Local-energy lower bounds in the M = 0⁺ sector of charges −3, −1, +3 with masses 1, 1, 12 in a plane

Particles 1, 2 and 3 have charges −3, −1, +3 and masses 1, 1, 12, and move in a continuous plane, with 1/r potentials. With ħ = 1,
H = p₁²/2 + p₂²/2 + p₃²/24 − 9/r₁ − 3/r₂ + 3/r₁₂,
where r₁ and r₂ are measured from particle 3 and p₃ = −p₁ − p₂.
The M = 0⁺ sector has angular momentum 0 and even parity under reflection. Its continuum starts at E∞ = −149.53846153…, the 1s energy of the pair (1, 3), whose reduced mass is about 0.9231. Bound the bottom E₁ of its spectrum from below without knowing any higher level, with gaps relative to |E∞|.

Bounds are rounded outwards (lower ones down, upper ones up). Gaps come from the printed numbers, as does the final percentage, which is rounded up.

Barta's inequality. Take φ = exp(−S), which needn't be normalizable. Writing ψ = φf gives ⟨H⟩ = ∫ |φ|² Σᵢ|∇ᵢf|²/(2mᵢ) + ⟨Hφ/φ⟩, so E₁ is at least the infimum of the local energy Hφ/φ = V + Σᵢ(ΔᵢS − |∇ᵢS|²)/(2mᵢ). The poles of the potential V cancel if S's slope in each distance is exactly that pair's reduced mass times its attraction, divided by ½ (in a plane), here (12/13) × 9/0.5, (12/13) × 3/0.5 and −0.5 × 3/0.5. That gives S₀ = (216/13)r₁ + (72/13)r₂ − 3r₁₂ and, with θᵢ the angle at particle i,
Hφ/φ = −2277/13 + (648/13) cos θ₁ + (216/13) cos θ₂ − (1296/169) cos θ₃.
This is least on a straight line, since a stationary triangle would need all three cosines' coefficients to share a strict sign. With particle 1, 2 or 3 in the middle it is −36513/169, −25281/169 or −17073/169, so E₁ ≥ −36513/169. Dropping the repulsion and p₃² gives −180, which is better. From above, 140 Hylleraas terms reach only −149.53798, so the bound is E₁ ≤ E∞ ≤ −149.5384.

Cubic corrections. Take S = S₀ + P/(ℓ² + r₁² + r₂²) with ℓ = 0.08, where the cubic P leaves those slopes unchanged wherever two particles meet. Hφ/φ is concave in P, so the best P solves a convex problem. Its terms were dropped one at a time, always the one least missed on a sample of triangles. The table admits them in the reverse order, and gives the best bound so far:
term added | E₁ ≥ | gap/|E∞|
r₂(r₁² − r₁₂²) | −36513/169 | 0.44
r₁₂² | −193 | 0.29
r₁³ | −173 | 0.16
[r₁r₂(r₁ + r₂ − r₁₂) + r₁₂(r₁² + r₂²)/2] | −171.5 | 0.15
r₁(r₂² − r₁₂²) | −169.7 | 0.13
r₁₂³ | −167.7 | 0.12
r₂³ | −164.7 | 0.10
r₁² | −161.1 | 0.077
r₂² | −160.5 | 0.073
r₁₂(r₁² − r₂²) | −159.46 | 0.066
With all the terms, ℓ = 0.04 gives −160.9, ℓ = 0.2 gives −163.2 and ℓ = 0.4 gives −170.8.

Certificates. Clearing denominators turns Hφ/φ − E into a polynomial of degree 11, and its Bernstein coefficients are checked to be nonnegative on boxes of size and shape that cover all triangles, however large. With P's coefficients rounded, which can cost a little,
P = 0.037r₁₂² − 2.2r₂(r₁² − r₁₂²) proves E₁ ≥ −193.2;
P = 0.099r₁₂² − 1.7r₁³ − 1.2r₂(r₁² − r₁₂²) proves E₁ ≥ −173.6;
P = 0.218r₁² + 0.0742r₂² + 0.0382r₁₂² − 3.52r₁³ − 1.19r₂³ − 1.06r₁₂³ − 1.7r₁(r₂² − r₁₂²) − 2.59r₂(r₁² − r₁₂²) + 2.39[r₁r₂(r₁ + r₂ − r₁₂) + r₁₂(r₁² + r₂²)/2] proves E₁ ≥ −160.7. On a few triangles, the local energy of S₀ compares as follows with that for the last P, whose three parts use the unrounded slopes:
r₁, r₂, r₁₂ | Hφ/φ for S₀ | S's three slopes | V | terms linear in S | quadratic term | Hφ/φ
0.03, 0.06, 0.03 | −216 | 16.8, 5.40, −1.82 | −250 | 308 | −201 | −143
0.03, 0.06, 0.06 | −150 | 16.8, 5.74, −1.26 | −300 | 330 | −163 | −133
0.06, 0.03, 0.03 | −150 | 15.6, 5.69, −1.96 | −150.0 | 175.4 | −140.8 | −115.4
0.06, 0.09, 0.12 | −124 | 15.7, 5.55, −0.521 | −158 | 144 | −140 | −154
0.06, 0.3, 0.3 | −155 | 16.2, 3.90, 0.330 | −150 | 147 | −153 | −156
0.09, 0.12, 0.15 | −132 | 14.7, 5.27, −0.227 | −105 | 88 | −129 | −146
0.15, 0.06, 0.12 | −139 | 13.1, 6.14, −0.798 | −85 | 95 | −111 | −101
0.18, 0.24, 0.3 | −132 | 13.7, 5.15, 0.0870 | −53 | 40 | −117 | −130

What holds the cubic bound down at ℓ = 0.08. The dual optimum (uncertified) is a distribution over the triangles where Hφ/φ is least. Each row merges nearby triangles and shows the heaviest:
weight | r₁, r₂, r₁₂
49% | 0.058, 0.149, 0.186
22% | infinitely large, as ≈ 0 : 1.00 : 1.00 (flat)
11% | 0.0373, 0.0373, ≈ 0 (flat)
11% | infinitely large, as 1.00 : 1.00 : ≈ 0 (flat)
5% | 0.001, 0.115, 0.114 (flat)
2% | 0.0993, ≈ 0, 0.0993 (flat)
< 1% | all others

Higher degrees. Take S = S₀ + P/(ℓ² + r₁² + r₂²)ⁿ, with P of degree 2n + 1 and ℓ from a coarse scan:
n | coefficients | ℓ | E₁ ≥ | gap/|E∞| | seconds
1 | 10 | 0.08 | −159.46 | 0.066 | 1
2 | 40 | 0.1 | −150.016 | 0.0032 | 10
3 | 98 | 0.1 | −149.5625 | 1.6e-4 | 70
So −149.5625 ≤ E₁ ≤ −149.5384. That doesn't decide whether particle 2 binds, but any binding is under 0.017% of |E∞|.